Four neutrons in the 0j15/2 shell with pairing and a hexadecapole force: bounds on the lowest I = 2 level

Four neutrons occupy one j = 15/2 orbit, a finite basis of 16 states. In MeV,
H = −1.5 n₀ − 0.56 n₂ + 0.11 n₄ + 0.44 n₆ + 0.16 n₈ − 0.34 n₁₀ − 0.16 n₁₂ + 0.47 n₁₄,
where n_J counts the pairs of angular momentum J = 0, 2, …, 14. The pair energies are those of a hexadecapole–hexadecapole attraction, rounded, with a further 0.5 MeV of attraction for J = 0. Bound E, the lowest of the four levels with total spin I = 2.

Bounds are rounded outwards (lower ones down, upper ones up), and the certificate's collected terms down. Gaps and percentages come from the printed numbers.

⟨H⟩ depends only on the mean n_J ≥ 0, so minimizing it under any conditions that every state obeys bounds E from below. There are 4·3/2 = 6 pairs, so E ≥ 6·(−1.5) = −9. Written as a sum over pairs, I² fixes X = 6 n₂ + 20 n₄ + 42 n₆ + 72 n₈ + 110 n₁₀ + 156 n₁₂ + 210 n₁₄ at I(I + 1) + 4·2·j(j + 1) = 6 + 510 = 516. These sum rules give −4.57, at n₀ = 35/13 and n₁₂ = 43/13.

The square of the rank-k multipole operator (k = 2, …, 15) can't be negative. Recoupled into pairs, it is G_k = 4 + 2 Σ R_k(J) n_J ≥ 0, with R_k(J) = −16{15/2 15/2 J; 15/2 15/2 k} (a 6j symbol). With v particles unpaired (the seniority), the quasi-spin Casimir gives n₀ = (4 − v)(14 − v)/32. The levels divide into 1 with v = 2 and 3 with v = 4, so n₀ ≤ 3/4.

Of these 15 inequalities the minimum violates seven. Each step imposes the violated one that raises the bound most. Only the closest runners-up are named, and bounds come from the unrounded minima.
1. Imposing n₀ ≤ 3/4 gives E ≥ −3.05, at n₀ = 3/4, n₂ ≈ 0.591 and n₁₀ ≈ 4.66. In its place, G₉ (which was −3.4) would give −3.81, G₃ (which was −3.6) would give −4.03 and G₁₁ (which was −1.8) would give −4.04.
Now all 15 hold. For a certificate, subtract the conditions with rounded multipliers, collect terms, and give all 6 pairs the lowest coefficient:
H ≥ H − 0.927 (3/4 − n₀) − 0.00212 (X − 516)
≥ 0.398 − 0.573 n₀ − 0.573 n₂ + 0.067 n₄ + 0.350 n₆ + 0.007 n₈ − 0.574 n₁₀ − 0.491 n₁₂ + 0.024 n₁₄
≥ 0.398 − 6·0.574 ≥ −3.05.
Leaving out one group at a time, the linear program falls to −3.57 without seniority, and can spare the even-rank G_k or the odd-rank G_k.

Trial states in this sector bound E from above. The one of seniority 2, with n_J ≈ 0.75, 1.05, 0.59, 0.63, 0.55, 0.46, 0.60, 1.37, gives E ≤ −0.88. One of greatest G₂, with n_J ≈ 0.52, 0.79, 1.30, 1.16, 0.21, 0.01, 0.004, 2.00, gives E ≤ 0.41. The best I = 2 vector in 83 determinants (10 ms), with n_J ≈ 0.39, 1.41, 0.19, 0.09, 0.55, 1.71, 1.43, 0.23, gives E ≤ −1.92. The best vector's excess of 1.13 MeV over −3.05 comes from the certificate's terms (multiplier times value in the unrounded state), led by 0.927·0.360 for (3/4 − n₀) (30%), 0.581·0.547 for n₈ (28%), 0.598·0.234 for n₁₄ (12%), 0.641·0.189 for n₄ (11%) and 0.083·1.43 for n₁₂ (11%).

For O of the form a†a†a† (T1) or a†a†a (T2), the three-body terms of O†O + OO† ≥ 0 cancel, which leaves 40 matrix conditions on the n_J, of size ≤ 8. Step 1 violates 15, above all T2 at rank 7/2. That one implies −82 n₀ + 83 n₂ + 12 n₄ + 153 n₆ + 33 n₈ − 15 n₁₀ + 64 n₁₂ − 7 n₁₄ ≥ 0, where step 1 has −82, and this cut alone gives −2.99. With all 40, a minimum (uncertified) has n_J ≈ 0.75, 0.97, 0.00, 0.00, 0.00, 3.41, 0.86, 0.00.
conditions | E ≥ | gap | time
sum rules | −4.57 | 115% | <1 ms
linear program | −3.05 | 49% | 1 ms
+ T1 | −3.05 | 49% | 30 ms
+ T2 | −2.97 | 46% | 70 ms
Gaps to the upper bound are shares of the 2.30 MeV of binding below 0.38, the mean energy of all states. So −2.97 ≤ E ≤ −1.92 MeV, with the lower bound from the T2 row, whose own certificate isn't printed.

Adding ⟨H⟩ ≤ −1.92 and extremizing each n_J encloses its mean in the true lowest state.
J | linear program | + T1, T2
0 | 0.00 to 0.75 | 0.08 to 0.75
2 | 0.00 to 2.45 | 0.11 to 1.91
4 | 0.00 to 1.53 | 0.00 to 1.26
6 | 0.00 to 1.18 | 0.00 to 1.16
8 | 0.00 to 1.90 | 0.00 to 1.80
10 | 0.00 to 4.66 | 0.32 to 4.42
12 | 0.00 to 2.72 | 0.00 to 2.44
14 | 0.00 to 1.31 | 0.00 to 0.89
An average state has n₀ = 0.05, so the lowest one has at least 1.6 times as many J = 0 pairs.